Ground-state bootstrap of a soft mode with two components

On the whole of ℝ², with ħ = 1, H = ½(p_x² + p_y²) + V and
  V = 2(x² + y²) + 0.1(x² + y²)² + x²y² + 0.25(x² + y²)³ + 0.25xy.
Bound the ground energy E₀ on both sides.

Bounds, including derived ones, are rounded outwards (lower ones down, upper ones up). Widths and growth factors come from the printed numbers, and keep two significant digits.

Expanded, V = 0.25x⁶ + 0.75x⁴y² + 0.75x²y⁴ + 0.25y⁶ + 0.1x⁴ + 1.2x²y² + 0.1y⁴ + 2x² + 0.25xy + 2y². The ground state is invariant under (x, y) → (−x, −y) and (x, y) → (y, x). The partial derivatives of V are
  V_x = 1.5x⁵ + 3x³y² + 1.5xy⁴ + 0.4x³ + 2.4xy² + 4x + 0.25y
  V_y = 1.5x⁴y + 3x²y³ + 1.5y⁵ + 2.4x²y + 0.4y³ + 0.25x + 4y
Stationarity, ⟨[H, O]⟩ = 0, gives
  O = xp_x: ⟨p_x²⟩ = 1.5⟨x⁶⟩ + 3⟨x⁴y²⟩ + 1.5⟨x²y⁴⟩ + 0.4⟨x⁴⟩ + 2.4⟨x²y²⟩ + 4⟨x²⟩ + 0.25⟨xy⟩
So E₀ = ⟨ε⟩, with ε = x⁶ + 3x⁴y² + 3x²y⁴ + y⁶ + 0.3x⁴ + 3.6x²y² + 0.3y⁴ + 4x² + 0.5xy + 4y².

Every state has ⟨O†O⟩ ≥ 0, and the ground state also has ⟨O†[H, O]⟩ ≥ 0, as O cannot lower its energy. For O = ∂_x + W, with a polynomial W, these are ⟨P⟩ ≥ 0 and ⟨N⟩ ≥ 0, where
  P = xV_x + W² − W_x, N = ½V_xx − 2WV_x + 0.5|∇W|², and likewise in the other variables.

From below:
  O = ∂_x + 2.2x + 0.06y + 0.21x³ + 0.42xy² − 0.01y³: P₁ = 1.5441x⁶ + 3.1764x⁴y² − 0.0042x³y³ + 1.6764x²y⁴ − 0.0084xy⁵ + 0.0001y⁶ + 1.324x⁴ + 0.0252x³y + 4.248x²y² + 0.0064xy³ − 0.0012y⁴ + 8.21x² + 0.514xy − 0.4164y² − 2.2
  O = ∂_y + 0.06x + 2.2y − 0.01x³ + 0.42x²y + 0.21y³: P₂ = 0.0001x⁶ − 0.0084x⁵y + 1.6764x⁴y² − 0.0042x³y³ + 3.1764x²y⁴ + 1.5441y⁶ − 0.0012x⁴ + 0.0064x³y + 4.248x²y² + 0.0252xy³ + 1.324y⁴ − 0.4164x² + 0.514xy + 8.21y² − 2.2
  ε − 0.495P₁ − 0.495P₂ = 0.235621x⁶ + 0.004158x⁵y + 0.597864x⁴y² + 0.004158x³y³ + 0.597864x²y⁴ + 0.004158xy⁵ + 0.235621y⁶ − 0.354786x⁴ − 0.015642x³y − 0.60552x²y² − 0.015642xy³ − 0.354786y⁴ + 0.142168x² − 0.00886xy + 0.142168y² + 2.178
This equals 2.178 + vᵀGv, where the positive pivots of G's Gaussian elimination show that it is a sum of squares:
  v = (y³, xy², x²y, x³, y, x), G = [0.235621, 0.002079, 0.18, 0.008, −0.177393, 0.001; 0.002079, 0.237864, −0.005921, 0.18, −0.008821, −0.15; 0.18, −0.005921, 0.237864, 0.002079, −0.15276, −0.009; 0.008, 0.18, 0.002079, 0.235621, 0.001179, −0.177393; −0.177393, −0.008821, −0.15276, 0.001179, 0.142168, −0.00443; 0.001, −0.15, −0.009, −0.177393, −0.00443, 0.142168], pivots ≈ 0.24, 0.24, 0.10, 0.099, 0.0036, 0.0029
Hence E₀ ≥ 2.178.

From above:
  O = ∂_x + 2.5x: N₃ = −7.5x⁶ − 15x⁴y² − 7.5x²y⁴ + 1.75x⁴ − 7.5x²y² + 0.75y⁴ − 19.4x² − 1.25xy + 1.2y² + 5.125
  O = ∂_y + 2.5y: N₄ = −7.5x⁴y² − 15x²y⁴ − 7.5y⁶ + 0.75x⁴ − 7.5x²y² + 1.75y⁴ + 1.2x² − 1.25xy − 19.4y² + 5.125
  −ε − 0.23N₃ − 0.23N₄ = 0.725x⁶ + 2.175x⁴y² + 2.175x²y⁴ + 0.725y⁶ − 0.875x⁴ − 0.15x²y² − 0.875y⁴ + 0.186x² + 0.075xy + 0.186y² − 2.3575
This equals −2.42 + Σ vᵀGv:
  v = (y², x², 1), G = [0.117, 0.115, −0.078; 0.115, 0.117, −0.078; −0.078, −0.078, 0.0625], pivots ≈ 0.12, 0.0040, 0.010
  v = (y³, xy², x²y, x³, y, x), G = [0.725, 0, 0.133, 0.04, −0.496, −0.041; 0, 1.909, −0.04, 0.133, 0.041, −0.095; 0.133, −0.04, 1.909, 0, −0.095, 0.041; 0.04, 0.133, 0, 0.725, −0.041, −0.496; −0.496, 0.041, −0.095, −0.041, 0.342, 0.0375; −0.041, −0.095, 0.041, −0.496, 0.0375, 0.342], pivots ≈ 0.73, 1.9, 1.9, 0.71, 0.0014, 0.0013
Hence E₀ ≤ 2.42.

Give weight 1 to x and y and weight 3 to each momentum. Both conditions, for all O up to a total weight, and stationarity, for products of two such O, form a semidefinite program in the moments. Its least and greatest ⟨H⟩ bound E₀, and its duals are checked exactly. The width between the bounds is relative to the zero-point energy, E₀ − min V ≈ 2.21.

constraints | free moments | lower | upper | width | seconds
⟨V⟩ with position moments only | 9 | −0.0001 | none | — | 0.03
weight 3, without ⟨O†[H, O]⟩ ≥ 0 | 9 | 2.182 | none | — | 0.04
weight 3 (12 operators) | 12 | 2.182 | 2.32 | 0.062 | 0.08
weight 4 (21 operators) | 21 | 2.2027 | 2.2116 | 0.0040 | 0.1
weight 5 (33 operators) | 31 | 2.20728 | 2.20764 | 1.6×10⁻⁴ | 0.2
weight 6 (51 operators) | 42 | 2.2073926 | 2.2074027 | 4.6×10⁻⁶ | 0.5
weight 7 (75 operators) | 57 | 2.20739527 | 2.20739529 | 9.0×10⁻⁹ | 1

Trial states give E₀ ≤ 2.2120 (Hartree product) and E₀ ≤ 2.20739528 (44 oscillator states a variable). The bootstrap's upper bound passes the first at weight 4.

With constraints left out at weight 4, each bound's distance from the opposite end of the best interval, [2.20739527, 2.20739528], grows by the factor in brackets:

restriction | lower | upper
momenta appear in no product | 2.182 (×5.4) | 2.32 (×27)
no O above weight 3 mixes variables | 2.183 (×5.2) | 2.285 (×18)
⟨O†O⟩ only without momenta | 1.19 (×220) | 2.39 (×43)
⟨O†[H, O]⟩ ≥ 0 only to weight 3, stationarity kept | 2.182 (×5.4) | 2.2117 (×1.0)
⟨O†O⟩ only to weight 3 | 2.182 (×5.4) | 2.32 (×27)

The same constraints bound other means. The further columns are uncertified.

mean of | certified at weight 4 | a loose optimum at weight 3, without ⟨O†[H, O]⟩ ≥ 0 | Hartree product state
x² | [0.2031, 0.2057] | 0.2081 | 0.20
xy | [−0.0049, −0.0026] | −0.0038 | 0 within 10⁻⁴
x⁴ | [0.1197, 0.1266] | 0.1308 | 0.12
p_x² | [1.2248, 1.2318] | 1.20 | 1.23

The loose optimum has ⟨x⁴⟩/⟨x²⟩² = 3.02, while the true ratio is in [2.82, 3.07]. The covariance of x and y is in [−0.0049, −0.0026], so they are anticorrelated. The harmonic approximation min V + ½Σω, with min V ≈ 0 and ω ≈ 1.94, 2.06, gives 2, which is provably too low.